A two-dimensional exciton with Rashba coupling in both bands

In effective atomic units, H = ½p² + 1.5(σ_xp_y − σ_yp_x) + 0.2(τ_xp_y − τ_yp_x) − 1/r describes the relative motion at zero total momentum, with Pauli matrices σ and τ for the two carriers and no exchange. Enclose E, the lowest level with J_z = L_z + (σ_z + τ_z)/2 = 2, in the 2D continuum.

Bounds, including intermediate ones, are rounded outwards (lower ones down, upper ones up), and each ε up to which W ≥ 0 is proved is rounded down. Gaps and percentages come from the printed numbers.

Without the attraction, H₀ has the lowest band ½p² − √((1.7p_y)² + (1.7p_x)²). Its minimum is at |p| = 1.7, where the energy is E₀ = −1.7²/2 = −1.445.

Absorbing the coupling into a matrix gauge field costs at most (2.89 + 2.89)/2, so the diamagnetic inequality gives E ≥ −2 − 2.89 = −4.89. Giving 0.14p² to the attraction puts its lowest level in this sector, n = 3/2, at −(2/9)/0.28. Then the band of H₀ − 0.14p² starts at −1.7²/1.44 = −289/144. Together, E ≥ −2.8006. From above, the trial function r e^(−λr) with n, m, spin = 3/2, 1, ↑↑ has ⟨H⟩ = 0.5λ² − (2/3)λ, and λ = 0.67 gives E ≤ −0.2222.

To prove E ≥ ε, show that H − ε has no negative eigenvalue. For a share t of the kinetic energy, write H − ε = [t(p² + λ²)/2 − 1/r] + W. The bracket is diagonal in the Sturmians, which are Coulomb functions with the common exponent λ and ⟨1/r⟩ = 1. Its entries are tλn − 1, with n = radial nodes + |m| + ½, so only the first few are negative. If W ≥ 0, then W ≥ WP(PWP)⁻¹PW for any projector P (Aronszajn), and with P on a few Sturmians that leaves a finite matrix. For one function φ, with w = ⟨s, Wφ⟩ on each Sturmian s, the determinant changes sign, so that one negative eigenvalue is lifted, if ⟨φ, Wφ⟩ + Σw²/(tλn − 1) < 0. Sturmians left out of a table have w = 0.

Take t = 0.232, λ = 2.2 and ε = −2.45. Then the band of H₀ − 0.116p² starts at −1.7²/1.536 ≥ −1.88152. That is at least ε + tλ²/2 = −1.88856, so W ≥ 0. For the single Sturmian φ with n, m, spin = 3/2, 1, ↑↑,
  Wφ = [2.5344/r + 0.03 + 1.5(σ_xp_y − σ_yp_x) + 0.2(τ_xp_y − τ_yp_x)]φ.
The table has each operator's element between s and φ at λ = 1. By scaling, w is their sum with the weights 0.03/2.2 ≈ 0.013636, 1.5 and 0.2, plus 2.5344 for s = φ.
s (n, m, spin) | overlap | σ_xp_y − σ_yp_x | τ_xp_y − τ_yp_x | w | tλn − 1 | w²/(tλn − 1)
3/2, 1, ↑↑ | 3/2 | 0 | 0 | 2.555 | −0.2344 | −27.85
5/2, 1, ↑↑ | −√3/2 | 0 | 0 | −0.01181 | 0.276 | 5.1e-4
5/2, 2, ↑↓ | 0 | 0 | √3 | 0.3464 | 0.276 | 0.4348
5/2, 2, ↓↑ | 0 | √3 | 0 | 2.598 | 0.276 | 24.46
The last column and ⟨φ, Wφ⟩ = 2.555 add up to −0.40 < 0. That lifts the bracket's only negative entry, so E ≥ −2.45.

Now P takes all Sturmians with n ≤ N. The upper bound is Rayleigh–Ritz's in the same shells, with its own λ, and both are checked in interval arithmetic.
N | functions | λ | t | lower | upper | gap/binding | seconds, given λ
3/2 | 1 | 2.2 | 0.232 | −2.45 | −0.2 | 3.2 | 0.009
5/2 | 4 | 2.1 | 0.201 | −2.26 | −1.79 | 0.67 | 0.009
7/2 | 8 | 2.1 | 0.188 | −2.196 | −2.063 | 0.19 | 0.009
11/2 | 16 | 2.1 | 0.179 | −2.1560 | −2.1400 | 0.023 | 0.009
15/2 | 24 | 2.1 | 0.177 | −2.15050 | −2.1486 | 0.0027 | 0.01
21/2 | 36 | 2.1 | 0.177 | −2.149797 | −2.149734 | 8.9e-5 | 0.01
29/2 | 52 | 2.1 | 0.177 | −2.14977322 | −2.14977267 | 7.8e-7 | 0.01
The binding energy obeys 0.70477267 ≤ E₀ − E ≤ 0.70477322, and relative gaps use its lower end. The earlier lower bounds fall short of the best upper one by 389% (diamagnetic inequality), 92% (shared kinetic energy) and 43% (one-function projection).

Perturbation theory from −2/9 adds −4.58 (|m| = 2) at second order. Its total, −4.80, is below the best lower bound by 376% of the binding energy.

At N = 21/2 and λ = 2.1, a small t leaves more Sturmians with tλn < 1, and a large t makes W ≥ 0 fail sooner:
t | 1/(tλ) | W ≥ 0 is proved up to ε = | lower
0.02 | 23.8 | −1.5186 | none found
0.04 | 11.9 | −1.5935 | none found
0.1 | 4.76 | −1.8261 | −2.14995
0.177 | 2.69 | −2.1461 | −2.149797
0.35 | 1.36 | −2.9949 | −2.996

The best Ritz function's moments (uncertified), with the first trial's in brackets, are ⟨1/r⟩ ≈ 0.929 (0.447), ⟨r⟩ ≈ 1.34 (2.99), ⟨σ_xp_y − σ_yp_x⟩ ≈ −2.00 (0), ⟨τ_xp_y − τ_yp_x⟩ ≈ −1.85 (0), ⟨σ_z⟩ ≈ 0.0633 (1.00) and ⟨σ·τ⟩ ≈ 0.944 (1.00). The weights of abs(m) = 1, 2 and 3 are 0.3707, 0.4798 and 0.1495.

Other levels, bounded the same way:
sector | level | lower | upper | level − E ≥ | ≤
J_z = 0, even mirror parity | 1 | −4.28385 | −4.28384 | −2.13408 | −2.13406
J_z = 0, odd mirror parity | 1 | −3.41865 | −3.41855 | −1.26888 | −1.26877
J_z = 1 | 1 | −3.92871 | −3.92870 | −1.77894 | −1.77892

The sector's lowest level of H + g(σ_xp_y − σ_yp_x) is concave in g, and its slope is the mean ⟨σ_xp_y − σ_yp_x⟩. So the chords between lower bounds at ±g and E ≤ −2.14977267 enclose that mean.
g | lower at g | lower at −g | mean ≥ | ≤
0.4 | −3.02711780 | −1.42691856 | −2.20 | −1.80
0.04 | −2.23054450 | −2.07054686 | −2.020 | −1.980
0.005 | −2.15978513 | −2.13978554 | −2.0025 | −1.9974